Quantum energy of scalar vibrations on a three-dimensional net with coordination 2, 3 and 4 at T = 1/4

The infinite net has sites A to E in each cell (r₁,r₂,r₃). The bonds are A–B, A–E, A–E(0,0,−1), B–C, C–D, C–D(−1,0,0), C–D(0,0,−1), D–E(0,1,0) and their translates, where a bare letter means cell 0. Each site has one displacement u, with mass 1. Bonds have energy ½κ(u − u′)², with κ = 1 on every bond. With ħ and Boltzmann's constant 1, bound W, the excess of the quantum over the classical mean energy per mode.

Bounds are rounded outwards (lower ones down, upper ones up), and the gaps between them come from the printed numbers.

W is the mean of g = T(y coth y − 1), y = 2√x, over the eigenvalues x = ω² of D, the matrix of force constants. As a sum of 2Tx/(x + ν²) over Matsubara frequencies ν, g(x) has derivatives of alternating sign. The absolute entries of D map the site weights (1, 1, 2, 2, 1) to (6, 5, 15, 15, 7), at most 15/2 times as much, so x ≤ 15/2.

Summing the squares in a row of Dᵏ gives the diagonal of D²ᵏ.
At A, D²: 3² + 3×1² = 12; D⁴: 12² + 2×6² + 5² + 5×1² = 246; D⁶: 53² + 2×32² + 23² + 2×10² + 3×9² + 2² + 11×1² = 5844.
At B, D²: 2² + 2×1² = 6; D⁴: 2×6² + 5² + 5×1² = 102; D⁶: 33² + 2×23² + 3×10² + 2×8² + 13×1² = 2588.
At C, D²: 4² + 4×1² = 20; D⁴: 20² + 3×8² + 6² + 10×1² = 638; D⁶: 110² + 3×55² + 33² + 6×12² + 3×11² + 9² + 4×2² + 18×1² = 23606.
At D, D²: 4² + 4×1² = 20; D⁴: 20² + 3×8² + 7² + 11×1² = 652; D⁶: 111² + 3×55² + 43² + 6×12² + 5×10² + 5×2² + 15×1² = 24644.
At E, D²: 3² + 3×1² = 12; D⁴: 12² + 7² + 2×6² + 7×1² = 272; D⁶: 55² + 43² + 2×32² + 3×11² + 2×9² + 2×8² + 2×2² + 11×1² = 7594.

For k = 0, 1, …, the moments mₖ = ⟨xᵏ⟩ begin 1, 16/5, 14, 352/5, 382, 10886/5, 64276/5, 389958/5. The means of (15/2 − x)xᵏ begin 43/10, 10, 173/5, 146, 3439/5, 17369/5.

A Gauss, Radau or Lobatto rule replaces the spectrum by a few weighted nodes with the same moments up to order K, fixing none, one or both ends of x's range as nodes. The others are the roots of a polynomial that is orthogonal under the weight which vanishes at those ends. The rule integrates a Hermite interpolant of g, whose remainder has one sign, so rules with a node at 0 give lower bounds and the others upper bounds.
K = 1: Lobatto gives (43/75) g(0) + (32/75) g(15/2), so W ≥ 0.477.
   Gauss gives g(16/5), so W ≤ 0.646.
K = 2: Radau gives (47/175) g(0) + (128/175) g(35/8), so W ≥ 0.582.
   Radau gives 0.8310 g(100/43) + (376/2225) g(15/2) ≈ 0.429 + 0.189, so W ≤ 0.618.
K = 3: Lobatto gives (813/4325) g(0) + 0.7154 g(173/50) + (244/2525) g(15/2) ≈ 0 + 0.487 + 0.108, so W ≥ 0.595.
   Gauss, from the roots of 47x² − 320x + 366, gives 0.55238 g(1.4545) + 0.44762 g(5.3541) ≈ 0.2004 + 0.4061, so W ≤ 0.607.
K = 4: Radau, from the roots of 183x² − 1480x + 2449, gives (275/2449) g(0) + 0.5569 g(2.321) + 0.33079 g(5.7668) ≈ 0 + 0.2869 + 0.3145, so W ≥ 0.6014.
   Radau, from the roots of 2439x² − 14090x + 13142, gives 0.45083 g(1.1695) + 0.49991 g(4.6075) + 0.049260 g(15/2) ≈ 0.1376 + 0.4118 + 0.0551, so W ≤ 0.6045.
K = 5: Lobatto, from the roots of 6571x² − 45660x + 62047, gives 0.0807102 g(0) + 0.482055 g(1.853) + 0.404492 g(5.096) + 0.0327428 g(15/2) ≈ 0 + 0.2104 + 0.3555 + 0.0367, so W ≥ 0.6026.
   Gauss, from the roots of 1375x³ − 14637x² + 42345x − 27386, gives 0.34413 g(0.90670) + 0.443676 g(3.54916) + 0.21219 g(6.1892) ≈ 0.08524 + 0.30745 + 0.21092, so W ≤ 0.6037.
K = 6: Radau, from the roots of 13693x³ − 164409x² + 572491x − 522252, gives 0.053651 g(0) + 0.397368 g(1.42865) + 0.39449 g(4.1587) + 0.15449 g(6.419) ≈ 0 + 0.14215 + 0.30385 + 0.15710, so W ≥ 0.60310.
   Radau, from the roots of 375587x³ − 3501141x² + 8695469x − 4802538, gives 0.285774 g(0.772872) + 0.4000677 g(2.960488) + 0.293711 g(5.58842) + 0.0204475 g(15/2) ≈ 0.061864 + 0.244869 + 0.273791 + 0.022888, so W ≤ 0.60342.

Gaps are relative to the last row's midpoint, W ≈ 0.603, and some odd K are skipped.
K | W ≥ | W ≤ | gap/W
6 | 0.60310 | 0.60342 | 0.053%
7 | 0.60322 | 0.60333 | 0.018%
8 | 0.603276 | 0.603307 | 0.0051%
10 | 0.6032918 | 0.6032950 | 0.00053%
12 | 0.60329335 | 0.60329370 | 5.8×10⁻⁵%
These rules and 16 exact moments took 0.1 s. The Wigner–Kirkwood series begins 16/15 − 56/45 + 11264/4725 − 24448/4725 ≈ −2.968, with growing terms. Over a range of T, K = 8 gives:
T | W ≥ | W ≤
1 | 0.249274 | 0.249275
1/2 | 0.426478 | 0.426479
1/4 | 0.603276 | 0.603307
1/8 | 0.71879 | 0.71957
1/16 | 0.7795 | 0.7818

Taking diagonal elements on B alone, with moments 1, 2, 6, 23, 102, 497, …, bounds its kinetic energy per coordinate: 0.33977718 ≤ ⟨p²/2m⟩ ≤ 0.33977732, where classically it is 1/8.